Certified correlations of the spin-1 XXZ chain with single-ion anisotropy

Each site n ∈ ℤ has a spin Sₙ of length 1 (ħ = 1), and

H = Σₙ [SˣₙSˣₙ₊₁ + SʸₙSʸₙ₊₁ + 0.5 SᶻₙSᶻₙ₊₁ + 0.25 (Sᶻₙ)²].

Bound the mean of O = SᶻₙSᶻₙ₊₁, averaged over n, in every ground state, and then other correlations.

Bounds, including those on probabilities, are rounded outwards (lower ones down, upper ones up). Widths and probabilities come from the printed bounds.

The spectrum of O runs from −1 to 1. A matrix-product state of bond dimension χ = 48 has energy at most U = −1.0953 per site. A ground state of H is a trial state for H + tΣₙO, so if that operator's energy is at least L(t), then t⟨O⟩ ≥ L(t) − U.

For t = 0.5, that operator is the sum of the translates of

K = 0.5 (Sˣ₁Sˣ₂ + Sʸ₁Sʸ₂) + 0.5 (Sˣ₂Sˣ₃ + Sʸ₂Sʸ₃) + 0.5 Sᶻ₁Sᶻ₂ + 0.5 Sᶻ₂Sᶻ₃ − 0.05 (Sᶻ₁)² + 0.35 (Sᶻ₂)² − 0.05 (Sᶻ₃)².

The sectors of K begin at −1.3451 for total Sᶻ = 0, −1.344 for ±1, −0.488 for ±2 and 1.25 for ±3. The lowest is a root of 50λ³ + 15λ² − 74λ − 5. So ⟨O⟩ ≥ (−1.346 + 1.0953)/0.5 ≥ −0.502.

For t = −1, take

K = 0.5 (Sˣ₁Sˣ₂ + Sʸ₁Sʸ₂) + 0.5 (Sˣ₂Sˣ₃ + Sʸ₂Sʸ₃) − 0.25 Sᶻ₁Sᶻ₂ − 0.25 Sᶻ₂Sᶻ₃ + 0.25 (Sᶻ₂)².

The sectors of K begin at −1 for total Sᶻ = 0, −0.932 for ±1, −0.707 for ±2 and −0.25 for ±3. So ⟨O⟩ ≤ (−1 + 1.0953)/(−1) ≤ −0.095.

Averaged over translations, any state's density matrix on S₁…S₅ has equal marginals on its first and last four spins. Minimizing the energy over all such matrices, at round values of t picked with hindsight from the optimization below, gives:

t | L(t) | ⟨O⟩
−2 | −1.251 | ≤ 0.078
−1 | −0.956 | ≤ −0.139
−0.5 | −1.036 | ≤ −0.118
0.2 | −1.1904 | ≥ −0.476
0.5 | −1.280 | ≥ −0.370
1 | −1.549 | ≥ −0.454

With t optimized for each side, and shown rounded, the interval closes as follows. Each row rests on separate certificates, which are not printed. Widths are fractions of the operator's spectral range.

cluster | L(0) | best t (lower, upper) | ⟨O⟩ | width | time
S₁S₂ | −1.545 | 3.36, −1.632 | −0.894 to −0.130 | 38% | 0.05 s
S₁S₂S₃ | −1.216 | 0.649, −1.63 | −0.484 to −0.131 | 18% | 0.1 s
S₁…S₄ | −1.172 | 0.63, −1.58 | −0.484 to −0.132 | 18% | 0.2 s
S₁…S₅ | −1.140 | 0.503, −1.01 | −0.369 to −0.139 | 12% | 0.6 s

Without any U, S₁…S₅ allows −1 to 1; with U = −0.878 (χ = 1), −0.670 to 0.001; with U = −1.073 (χ = 2), −0.411 to −0.120; with U = −1.0899 (χ = 4), −0.380 to −0.134.

The same method bounds other means. The last two columns, from the density matrix that gives L(0) and from the trial state, are uncertified.

operator | spectral range | proved on S₁…S₅ | width | at L(0) | trial state
SˣₙSˣₙ₊₁ + SʸₙSʸₙ₊₁ | 2.828 | −1.152 to −1.055 | 3.4% | −1.143 | −1.105
SᶻₙSᶻₙ₊₁ | 2 | −0.369 to −0.139 | 12% | −0.238 | −0.230
(Sᶻₙ)² | 1 | 0.374 to 0.601 | 23% | 0.489 | 0.498
SᶻₙSᶻₙ₊₂ | 2 | −0.090 to 0.168 | 13% | −0.006 | 0.020
SˣₙSˣₙ₊₂ + SʸₙSʸₙ₊₂ | 2.828 | 0.675 to 1.080 | 14% | 0.924 | 0.829
SᶻₙSᶻₙ₊₃ | 2 | −0.205 to 0.112 | 16% | −0.006 | −0.021
SˣₙSˣₙ₊₃ + SʸₙSʸₙ₊₃ | 2.828 | −1.080 to −0.577 | 18% | −0.924 | −0.729

These averages over n have consequences. The spins Sₙ and Sₙ₊₁ are entangled for at least some n, as −1.055 < −1, the limit for separable states. The spin Sₙ has z component 0 with mean probability 39.9 to 62.6%. The signs of ⟨SᶻₙSᶻₙ₊₂⟩ and ⟨SᶻₙSᶻₙ₊₃⟩ stay open.